Cutting dibenzo[g,p]chrysene into fragments: lower bounds in the Hubbard model

The molecule is C₂₆H₁₆, with the SMILES c1ccc2c(c1)c1ccccc1c1c3ccccc3c3ccccc3c21. Its 26 carbons, numbered in that order, have one π orbital each, and the 31 bonds are 1–2–3–4–5–6, 7–8–…–26, 1–6, 4–26, 5–7, 7–12, 13–26, 14–19 and 20–25. The Hamiltonian is H = −t Σ hᵢⱼ + U Σ nᵢ↑nᵢ↓, where hᵢⱼ = Σσ (c†ᵢσ cⱼσ + h.c.) hops along a bond. Here t = 1 and U = 12, so energies are in units of t.

We bound E₀, the lowest energy of this finite lattice model with 26 π electrons, using interacting pieces of at most six atoms.

Bounds are rounded outwards (lower ones down, upper ones up). Gaps and percentages come from the printed numbers.

From above, the best determinant found, which breaks spin symmetry with |n↑ − n↓| up to 0.97, gives −5.114 and a matrix-product state of bond dimension 300 gives E₀ ≤ −6.670, with a hopping energy of −13.0. For a lower bound, put xᵢ = nᵢ − 1 and qᵢ = xᵢ²/2. Since Σxᵢ = 0, the on-site terms equal 12Σqᵢ. If H is cut into pieces, E₀ is at least the sum of their lowest eigenvalues, each taken over all electron numbers N and spins S (Anderson's bound).

Start with the stars (an atom and its neighbours). Each term is shared equally among those of the 26 pieces that contain it. Like pieces share a row.

piece | how many | N, S | energy ≥
−(1/2)(h₁₂ + h₂₃) + 4(q₁ + q₂ + q₃) | 8 | 3, 1/2 | −0.3539
−(1/2)(h₁₆ + h₅₆) + 4(q₁ + q₆) + 3q₅ | 8 | 3, 1/2 | −0.3773
−(1/2)(h₃₄ + h₄₅ + h₄,₂₆) + 4q₃ + 3(q₄ + q₅ + q₂₆) | 8 | 4, 1 | −0.5769
−(1/2)(h₄,₂₆ + h₁₃,₂₆ + h₂₅,₂₆) + 3(q₄ + q₁₃ + q₂₅ + q₂₆) | 2 | 4, 1 | −0.6017

So E₀ ≥ −8×0.3539 − 8×0.3773 − 8×0.5769 − 2×0.6017 = −11.6682. The pieces' ground states disagree: ⟨h₃₄⟩ is 0.61 in {3, 4, 5, 26} but 0.79 in {2, 3, 4} (the symmetry-averaged trial state has 0.42), and ⟨q₁₃⟩ is 0.029 in {4, 13, 25, 26} but 0.076 in {12, 13, 14, 26} (the trial state has 0.023). Moving a little of a term to the piece where it contributes the higher energy raises the sum.

The next table tunes the shares, then adds a free-electron piece that spans the whole graph (its minimum is −Σ|one-electron levels|), and then lets overlapping pieces trade terms Sᵢ·Sⱼ, xᵢxⱼ and longer hops that cancel in the sum.

pieces | how many | atoms in each | equal | tuned | free piece | trades | gap/hopping energy | seconds
bonds | 31 | 2 | −22.00 | −21.64 | −21.16 | −21.16 | 111% | 0.9
stars | 26 | 3–4 | −11.67 | −8.47 | −8.47 | −8.44 | 14% | 2.4
connected triples | 46 | 3 | −13.06 | −10.38 | −10.38 | −10.33 | 28% | 2.6
hexagons | 6 | 6 | −9.81 | −9.58 | −9.58 | −9.58 | 22% | 4.0
connected sets of four | 82 | 4 | −12.53 | −8.07 | −8.07 | −7.86 | 9.2% | 32
bonds with all their neighbours | 31 | 4–6 | −10.90 | −7.66 | −7.66 | −7.43 | 5.8% | 42

For the bonds with all their neighbours, the three steps remove 77%, 0% and 5% of the equal shares' gap. The stars end above the hexagons, although the latter have up to six atoms.

Here is a whole certificate on the bonds with all their neighbours, with the shares from the column “tuned” rounded. Copies are images under the symmetries of H. A piece's slack is its mean in the symmetry-averaged trial state less its bound.

piece | copies | N, S | energy ≥ | slack
−0.25(h₁₂ + h₃₄) − 0.5h₂₃ + 0.35q₁ + 5.85q₂ + 5.5q₃ − 0.05q₄ | 4 | 4, 0 | −0.260 | 0.024
−0.5h₁₂ − 0.25(h₁₆ + h₂₃) + 5.65q₁ + 5.7q₂ + 0.2q₃ + 0.1q₆ | 4 | 4, 0 | −0.260 | 0.021
−0.25h₁₂ − 0.5h₁₆ − 0.2h₅₆ + 5.85q₁ + 0.3q₂ − 0.05q₅ + 5.5q₆ | 4 | 3, 1/2 or 5, 1/2 | −0.241 | 0.025
−0.25h₁₆ − 0.2(h₄₅ + h₅₇) − 0.5h₅₆ + 0.15q₁ + 0.2(q₄ + q₇) + 5.05q₅ + 5.85q₆ | 4 | 5, 1/2 | −0.277 | 0.038
−0.25h₂₃ − 0.45h₃₄ − 0.2(h₄₅ + h₄,₂₆) + 0.15(q₂ + q₂₆) + 5.65q₃ + 4.75q₄ + 0.2q₅ | 4 | 5, 1/2 | −0.266 | 0.035
−0.15(h₃₄ + h₄,₂₆ + h₅₆ + h₅₇) − 0.3h₄₅ + 0.3q₃ + 3q₄ + 3.2q₅ + 0.25q₆ + 0.05(q₇ + q₂₆) | 4 | 6, 0 | −0.237 | 0.045
−0.15(h₃₄ + h₄₅ + h₁₃,₂₆ + h₂₅,₂₆) − 0.35h₄,₂₆ + 0.35q₃ + 3.75q₄ + 0.05q₅ + 0.15(q₁₃ + q₂₅) + 3.8q₂₆ | 4 | 6, 0 | −0.217 | 0.044
−0.15(h₄₅ + h₅₆ + h₇₈ + h₇,₁₂) − 0.3h₅₇ + 0.05(q₄ + q₁₂) + 3.3(q₅ + q₇) + 0.3(q₆ + q₈) | 2 | 6, 0 | −0.221 | 0.040
−0.15(h₄,₂₆ + h₁₂,₁₃ + h₁₃,₁₄ + h₂₅,₂₆) − 0.4h₁₃,₂₆ + 0.15(q₄ + q₁₂ + q₁₄ + q₂₅) + 3.7(q₁₃ + q₂₆) | 1 | 6, 0 | −0.253 | 0.051

So E₀ ≥ −4×0.260 − 4×0.260 − 4×0.241 − 4×0.277 − 4×0.266 − 4×0.237 − 4×0.217 − 2×0.221 − 0.253 = −7.727. The slacks of all copies add up to 1.059, which is this certificate's gap up to rounding, and 17% of that lies in the piece on {3, 4, 5, 6, 7, 26} and its images. The best entry in the table of all the cuts gives −7.43 ≤ E₀ ≤ −6.670.